Ising model on the edge-centred cubic lattice, with J₁, J₂, J₃′ and h

The infinite edge-centred cubic lattice consists of the integer points (x, y, z) with no odd coordinate (type A) or one (type B), with metric R² = x² + y² + z². Each site has a spin σ = ±1, and H = Σ J σᵢσⱼ − Σ h σᵢ, counting each pair once, with couplings labelled by symmetry class.

class | R² | example | pairs per site
1 | 1 | (0,0,0) to (1,0,0), A–B | 3/2
2 | 2 | (1,0,0) to (0,1,0), B–B | 3
3′ | 4 | (0,0,0) to (2,0,0), A–A | 3/4

Bound the ground-state energy per site, E₀, for (J₁, J₂, J₃′, h) = (3, 1, 1, 1), (4, 3, −2, 2), (4, 4, 3, 18) and (3, 2, 1, 16).

With spatial averages M = ⟨σ⟩ and C = ⟨σᵢσⱼ⟩, the energy per site is E = (3/2)J₁C₁ + 3J₂C₂ + (3/4)J₃′C₃′ − (1/4)hM_A − (3/4)hM_B. An inequality that holds in every state of a small cluster can be averaged over all the cluster's symmetry images. That makes it a linear constraint on these moments in any configuration, periodic or not. Below, a, b, c, … are the values on a cluster's sites, in order, and brackets give the classes of their pairs. Each step adds a constraint that the last optimum violates, and minimizes E again. The steps were picked from a wider search, with the final certificate known.

For (3, 1, 1, 1), E = −(1/4)M_A − (3/4)M_B + (9/2)C₁ + 3C₂ + (3/4)C₃′. Term by term, E ≥ −37/4 at the moments (M_A, M_B, C₁, C₂, C₃′) = (1, 1, −1, −1, −1).
On the pair a (1,0,0), b (0,1,0) [types BB; in class 2], L₁ = ⟨(1−a)(1−b)⟩ = 1 − 2M_B + C₂ ≥ 0. It was −2 at the last optimum; now linear programming gives E ≥ −17/2 at (1, 0, −1, −1, −1).
On (0,0,0), (2,0,0) [types AA; in class 3′], L₂ = ⟨(1−a)(1−b)⟩ = 1 − 2M_A + C₃′ ≥ 0. It was −2; now E ≥ −33/4 at (0, 0, −1, −1, −1).
On the right triangle a (0,0,0), b (1,0,0), c (0,1,0) [types ABB; ab, ac in class 1; bc in 2], ⟨(a+b+c)²⟩ = 3 + 4C₁ + 2C₂ ≥ 1, as the sum is odd, so L₃ = 1 + 2C₁ + C₂ ≥ 0. It was −2; now E ≥ −15/4 at (0, 0, 0, −1, −1).
On (1,0,0), (0,1,0), (0,0,1) [types BBB; all pairs in class 2], (a+b+c)² ≥ 1 gives L₄ = 1 + 3C₂ ≥ 0. It was −2; now E ≥ −7/2 at (0, 1/3, −1/3, −1/3, −1).
On (0,0,0), (1,0,0), (2,0,0) [types ABA; ab, bc in 1; ac in 3′], (a+b+c)² ≥ 1 gives L₅ = 1 + 2C₁ + C₃′ ≥ 0. It was −2/3; now E ≥ −37/12 at (1/3, 1/3, −1/3, −1/3, −1/3).
On the tetrahedron a (0,0,0), b (1,0,0), c (0,1,0), d (0,0,1) [types ABBB; ab, ac, ad in 1; bc, bd, cd in 2], ⟨(a+b+c+d−1)²⟩ = 5 − 2M_A − 6M_B + 6C₁ + 6C₂ ≥ 1, so L₆ = 2 − M_A − 3M_B + 3C₁ + 3C₂ ≥ 0. It was −4/3; now E ≥ −11/4 at (1/3, −1/9, −1/3, −1/3, −1/3).
The certificate is E + 11/4 = (9/8)L₃ + (3/8)L₄ + (3/4)L₅ + (1/4)L₆, in which no term is negative. From above, a search of periodic cells suggests σ = −1 only at (0,0,0), (0,0,1), (1,0,2), (0,0,3), with periods (2,0,0), (0,2,2), (0,2,−2) (8-site cell). Per cell 8 of 12, 16 of 24 and 4 of 6 pairs are antiparallel, and the moments are (0, 0, −1/3, −1/3, −1/3), so E₀ = −11/4.
Relative to the ordering energy (a uniformly random configuration’s energy minus this one’s), 11/4, the gap went 236%, 209%, 200%, 36%, 27%, 12%, 0, and dropping one constraint reopens it to 55% (L₃), 27% (L₄), 18% (L₅) or 12% (L₆). The simpler choice of σ = −1 only where x + z ≡ 0 mod 2 (4-site cell) has moments (−1, 1/3, −1/3, −1/3, 1), so the certificate's nonzero term is L₅ = 4/3, and it lies (3/4)·(4/3) = 1 above the lower bound.

For (4, 3, −2, 2), E = −(1/2)M_A − (3/2)M_B + 6C₁ + 9C₂ − (3/2)C₃′. With L₁ to L₆, E ≥ −13/2 at (1, −1/3, −1/3, −1/3, 1).
The certificate is E + 13/2 = (9/4)L₃ + (7/4)L₄ + (1/2)L₆ + (3/2)(1 − C₃′). Take σ = −1 only where x + z ≡ 0 mod 2 (4-site cell). Per cell 4 of 6, 8 of 12 and 0 of 3 pairs are antiparallel, and the moments are (−1, 1/3, −1/3, −1/3, 1), so E₀ = −13/2.
Relative to the ordering energy, 13/2, dropping one constraint reopens the gap to 46% (L₃), 54% (L₄) or 15% (L₆).

For (4, 4, 3, 18), E = −(9/2)M_A − (27/2)M_B + 6C₁ + 12C₂ + (9/4)C₃′. With L₁ to L₆, E ≥ −43/4 at (0, 1/3, 0, −1/3, −1).
The certificate is E + 43/4 = (15/4)L₁ + (5/4)L₂ + (3/4)L₄ + 2L₆ + (1 + C₃′). Take σ = −1 only at (0,0,0), (1,0,0), (1,0,2), with periods (2,2,0), (2,0,2), (0,2,2) (8-site cell). Per cell 6 of 12, 16 of 24 and 6 of 6 pairs are antiparallel, which matches the optimum, so E₀ = −43/4.
Relative to the ordering energy, 43/4, dropping one constraint reopens the gap to 47% (L₁), 23% (L₂), 14% (L₄) or 19% (L₆). For general couplings the multipliers are (3h − 6J₁)/8 on L₁, (h − 2J₁)/8 on L₂, (8J₂ − 2J₁ − h)/8 on L₄, J₁/2 on L₆ and (2J₁ + 6J₃′ − h)/8 on (1 + C₃′). Varying h alone, the proof holds for 8 ≤ h ≤ 24.

For (3, 2, 1, 16), E = −4M_A − 12M_B + (9/2)C₁ + 6C₂ + (3/4)C₃′. With L₁ to L₆, E ≥ −43/4 at (1, 1, −1/3, 1, 1).
On (0,0,0), (1,0,0) [types AB; in class 1], L₇ = ⟨(1−a)(1−b)⟩ = 1 − M_A − M_B + C₁ ≥ 0. It was −4/3; now E ≥ −163/20 at (1/5, 3/5, −1/5, 1/5, −3/5).
On a (0,0,0), b (1,0,0), c (2,0,0), d (0,1,0), e (2,1,0), f (0,2,0), g (2,2,0) [types ABABBAA], add these lines, whose means follow the arrows:
  −(f + g) − 4(a + c) → −10M_A
  −3(d + e) − 4b → −10M_B
  2(ab + ad + bc + ce) + df + eg → 10C₁
  2(bd + be) → 4C₂
  2ac + af + cg → 4C₃′
  ae + cd − (dg + ef) → 0, in a further class 4, with R² = 5
Over 2⁷ states the least sum is −10, so L₈ = 5 − 5M_A − 5M_B + 5C₁ + 2C₂ + 2C₃′ ≥ 0. It was −4/5; now E ≥ −8 at (1/2, 1/2, 0, 0, 0).
The certificate is E + 8 = (15/4)L₁ + (3/8)L₂ + (5/8)L₆ + (27/16)L₇ + (3/16)L₈. Take σ = −1 only at (0,0,0), (2,1,0), (2,3,0), (0,2,1), (1,0,2), (3,0,2), (2,2,2), (0,2,3), with periods (4,0,0), (0,4,0), (0,0,4) (32-site cell). Per cell 24 of 48, 48 of 96 and 12 of 24 pairs are antiparallel, which matches the optimum, so E₀ = −8.
Relative to the ordering energy, 8, the gap went 34%, 1.9%, 0, and dropping one constraint reopens it to 59% (L₁), 3.1% (L₂), 7.3% (L₆), 9.4% (L₇) or 1.9% (L₈). As M_B = 1/2 − (1/2)L₁ + (1/4)L₂ + (1/4)L₆ − (1/8)L₇ − (1/8)L₈, any configuration within ε of E₀ has 1/2 − (2/3)ε ≤ M_B ≤ 1/2 + (2/3)ε.

The searches whose results were kept took 0.8 s.